Grand potential of free fermions on the bilayer trellis lattice at T = 1

The infinite bilayer trellis lattice has sites A, B, C and D in each cell (r₁,r₂). The bonds are A–A(1,0), A–B, A–C, A–C(−1,0), A–C(0,−1), B–B(1,0), B–D, B–D(−1,0), B–D(0,−1), C–C(1,0), C–D, D–D(1,0) and their translates, where a bare letter means cell 0. Spinless fermions hop with the one-particle matrix h, whose elements are −1 on every bond, with site energies 2 measured from the chemical potential. With Boltzmann's constant 1, bound W = 1 − T ln 2 − Ω, where Ω is the grand potential per site.

Bounds are rounded outwards (lower ones down, upper ones up), and the gaps between them come from the printed numbers.

Over h's eigenvalues ε, Ω = ⟨ε⟩/2 − T⟨ln 2cosh(ε/2T)⟩. So W is the mean of g(x) = ln cosh((1/2)√x) over the spectrum of x = h². As a sum of T ln(1 + x/ν²) over Matsubara frequencies ν, g has derivatives of alternating sign. The largest absolute row sum of h is 8, so x ≤ 64.

Summing the squares in a row of hᵏ gives the diagonal of h²ᵏ.
h²: 2² + 6×1² = 10; h⁴: 10² + 2×4² + 2×3² + 11×2² + 6×1² = 200; h⁶: 38² + 28² + 26² + 2×21² + 2×14² + 12² + 2×10² + 2×9² + 2×8² + 6×6² + 20×3² + 2² + 6×1² = 5218; h⁸: 200² + 136² + 128² + 3×96² + 4×76² + 2×60² + 4×48² + 2×40² + 2×32² + 2×29² + 4×26² + 8×16² + 14×12² + 2×8² + 4×6² + 16×4² + 4×2² + 6×1² = 156296.

For k = 0, 1, …, the moments mₖ = ⟨xᵏ⟩ begin 1, 10, 200, 5218, 156296, 5050040, 170319266, 5892872254. The means of (64 − x)xᵏ begin 54, 440, 7582, 177656, 4952904, 152883294.

A Gauss, Radau or Lobatto rule replaces the spectrum by a few weighted nodes with the same moments up to order K, fixing none, one or both ends of x's range as nodes. The others are the roots of a polynomial that is orthogonal under the weight which vanishes at those ends. The rule integrates a Hermite interpolant of g, whose remainder has one sign, so rules with a node at 0 give lower bounds and the others upper bounds.
K = 1: Lobatto gives (27/32) g(0) + (5/32) g(64), so W ≥ 0.516.
   Gauss gives g(10), so W ≤ 0.930.
K = 2: Radau gives (1/2) g(0) + (1/2) g(20), so W ≥ 0.777.
   Radau gives (729/754) g(220/27) + (25/754) g(64) ≈ 0.764 + 0.110, so W ≤ 0.874.
K = 3: Lobatto gives 0.4448 g(0) + 0.5460 g(3791/220) + 0.009248 g(64) ≈ 0 + 0.7633 + 0.0306, so W ≥ 0.793.
   Gauss, from the roots of 50x² − 1609x + 6090, gives 0.76007 g(4.3815) + 0.2399 g(27.80) ≈ 0.3570 + 0.4674, so W ≤ 0.825.
K = 4: Radau, from the roots of 1015x² − 43280x + 335973, gives 0.31602 g(0) + 0.54814 g(10.205) + 0.13584 g(32.44) ≈ 0 + 0.5176 + 0.2931, so W ≥ 0.8107.
   Radau, from the roots of 53957x² − 1564336x + 5170479, gives 0.71485 g(3.804) + 0.28262 g(25.19) + 0.0025267 g(64) ≈ 0.2967 + 0.5152 + 0.0084, so W ≤ 0.8203.
K = 5: Lobatto, from the roots of x² − 40.2424x + 289.686, gives 0.2976 g(0) + 0.5446 g(9.389) + 0.1572 g(30.85) + 0.0005730 g(64) ≈ 0 + 0.4817 + 0.3282 + 0.0019, so W ≥ 0.8118.
   Gauss, from the roots of 318519x³ − 16399678x² + 196112396x − 343220502, gives 0.52867 g(2.1058) + 0.374651 g(14.7954) + 0.096676 g(34.586) ≈ 0.12843 + 0.46877 + 0.21753, so W ≤ 0.8148.

Gaps are relative to the last row's midpoint, W ≈ 0.814, and some odd K are skipped.
K | W ≥ | W ≤ | gap/W
6 | 0.81357 | 0.81443 | 0.11%
7 | 0.81369 | 0.81400 | 0.038%
8 | 0.81385 | 0.81396 | 0.014%
10 | 0.813880 | 0.813893 | 0.0016%
12 | 0.8138845 | 0.8138861 | 0.00020%
13 | 0.81388467 | 0.81388521 | 6.6×10⁻⁵%
These rules and 20 exact moments took 0.2 s. The high-temperature series begins 5/4 − 25/24 + 2609/1440 − 47447/11520 ≈ −2.099, with growing terms from the second on. At K = 8, knowing only x ≤ 128 gives W ≤ 0.81398, and having no ceiling W ≤ 0.81400, which multiply the gap by 1.2 and 1.4.

Now reverse the hopping's sign on the B–D(0,−1) bonds.
h²: 2² + 6×1² = 10; h⁴: 10² + 2×4² + 2×3² + 10×2² + 6×1² = 196; h⁶: 38² + 26² + 24² + 2×21² + 2×14² + 2×10² + 2×9² + 2×8² + 4×6² + 16×3² + 2² + 10×1² = 4762.
The moments become 1, 10, 196, 4762, 126808, 3535080, …, first differing at m₂. With the same K for both models, it takes K = 10 to prove that this lowers Ω, by W ≥ 0.813905 against the old bound, W ≤ 0.813893.